Casimir bounds for Fe₁₂ as a ring of 6 with a dangling site on each vertex

All 12 sites are Fe³⁺ (s = 5/2). H = Σ J Sᵢ·Sⱼ over 12 bonds (model values, cm⁻¹):
J = 20 on 1–6, 2–3, 3–4, 4–5, 5–6
J = 10 on 1–2, 1–7, 2–8, 3–9, 4–10, 5–11, 6–12
Bound E₀, the lowest of its 2.2×10⁹ energies, by splitting H into solvable pieces.

Bounds, including those in the coupled state's steps, are rounded outwards (lower ones down, upper ones up). Gaps, the slack and its shares come from the printed numbers.

If H is a sum of pieces, E₀ is at least the sum of their lowest eigenvalues. S(A) sums the spins on the sites A, so S(A)² = Σ s(s+1) + 2Σ Sᵢ·Sⱼ. Two such spins of sizes a and b, coupled to c (written a ⊗ b → c), have S(A)·S(B) = [c(c+1) − a(a+1) − b(b+1)]/2. Images are under (1 2)(3 6)(4 5)(7 8)(9 12)(10 11).

Minimizing each bond, E₀ ≥ −7×10×(5/2)×(5/2 + 1) − 5×20×(5/2)×(5/2 + 1) = −1487.5. That would need S₁·S(2,6,7) = −3×8.75 = −26.25, below its minimum −21.25.

A star is a site with some of its neighbours. A linear program shares the couplings among stars:
  5 S₁·S(2,6,7) ≥ −5×(5/2)×(15/2 + 1) = −106.25; likewise S₂·S(1,3,8)
  10 S₃·S(2,4,9) ≥ −10×(5/2)×(15/2 + 1) = −212.5; likewise S₆·S(1,5,12)
  10 S₄·S(3,5,10) ≥ −10×(5/2)×(15/2 + 1) = −212.5; likewise S₅·S(4,6,11)
  5 S₁·S(6,7) ≥ −5×(5/2)×(5 + 1) = −75; likewise S₂·S(3,8)
Pairs in several pieces get their full J: 2×5 = 10 on 1–2, 1–7; 10 + 2×5 = 20 on 1–6; 2×10 = 20 on 3–4, 4–5 (and pairs equivalent by symmetry). So E₀ ≥ −2×106.25 − 2×212.5 − 2×212.5 − 2×75 = −1212.5.

Any state's mean energy bounds E₀ from above. A collinear state with 2, 4, 6, 7, 9, 11 down satisfies every bond and gives −5×125 − 7×62.5 = −1062.5. In a coupled state Sᵢ acts as gᵢS(A) (projection theorem), with g = 1 at first. Joining A to B adds the energy K times the product S(A)·S(B), where K = Σ J gᵢgⱼ over the bonds between them:
  Align S(1,5,12) to 15/2: g = 1/3.
  Align S(2,4,9) to 15/2: g = 1/3.
  Align S(7,11) to 5: g = 1/2.
  Align S(8,10) to 5: g = 1/2.
  S(2,4,9) with S₃, 15/2 ⊗ 5/2 → 5: product (30 − 63.75 − 8.75)/2 = −21.25, K = 2×20×(1/3) + 10×(1/3) = 50/3, energy −2125/6; g scales by (63.75 − 21.25)/30 = 17/12 and −5/12.
  S(1,5,12) with S₆, 15/2 ⊗ 5/2 → 5: product (30 − 63.75 − 8.75)/2 = −21.25, K = 2×20×(1/3) + 10×(1/3) = 50/3, energy −2125/6; g scales by (63.75 − 21.25)/30 = 17/12 and −5/12.
  S(2,3,4,9) with S(7,11), 5 ⊗ 5 → 10: product (110 − 30 − 30)/2 = 25, K = 0, energy 0; g scales by 1/2 and 1/2.
  S(1,5,6,12) with S(2,3,4,7,9,11), 5 ⊗ 10 → 5: product (30 − 30 − 110)/2 = −55, K = 10×(17/72)×(17/36) + 2×10×(1/4)×(17/36) + 20×(17/72)×(17/36) = 2465/432, energy < −313.83; g scales by (30 − 55)/30 = −5/6 and 11/6.
  S(1…7,9,11,12) with S(8,10), 5 ⊗ 5 → 0: product (0 − 30 − 30)/2 = −30, K = 2×10×(187/432)×(1/2) = 935/216, energy −4675/36.
So E₀ ≤ −2×2125/6 − 313.83 − 4675/36 < −1152.0, with S = 0.

method | certified E₀ | relative gap to −1179.9
12 bonds | ≥ −1487.5 | 26%
+ 24 stars | ≥ −1212.5 | 2.8%
+ mixtures of S(A)², S(B)², S(A)·S(B) on pairs, ≤ 6 connected sites, stars or bicliques (1 s) | ≥ −1212.5 | 2.8%
SDP, ⟨O†O⟩ ≥ 0 for O linear in the spins (36 moments, <0.1 s) | ≥ −1487.6 | 26%
SDP, O quadratic (1167 moments, 2 s) | ≥ −1181.5 | 0.14%
collinear | ≤ −1062.5 | 9.9%
coupled | ≤ −1152.0 | 2.4%
matrix-product state (80 multiplets kept, S = 0, 3 s) | ≤ −1179.9 | 0

Uncertified ⟨Sᵢ·Sⱼ⟩, averaged over images, in the matrix-product state (coupled state in brackets): −6.33 (−6.13) on 1–2, −7.04 (−7.08) on 1–6, −7.20 (−6.49) on 1–7, −6.87 (−7.08) on 3–4, −6.95 (−7.08) on 3–9, −6.89 (−6.13) on 4–5, −6.99 (−6.49) on 4–10. The last split's slack, −1179.9 + 1212.5 = 32.6, divides among its pieces by how far their means in that state (from unrounded correlations) exceed their minima:
piece | mean | minimum | share with images
10 S₄·S(3,5,10) | −207.4 | −212.5 | 31%
10 S₃·S(2,4,9) | −208.5 | −212.5 | 25%
5 S₁·S(6,7) | −71.2 | −75 | 23%
5 S₁·S(2,6,7) | −102.9 | −106.25 | 21%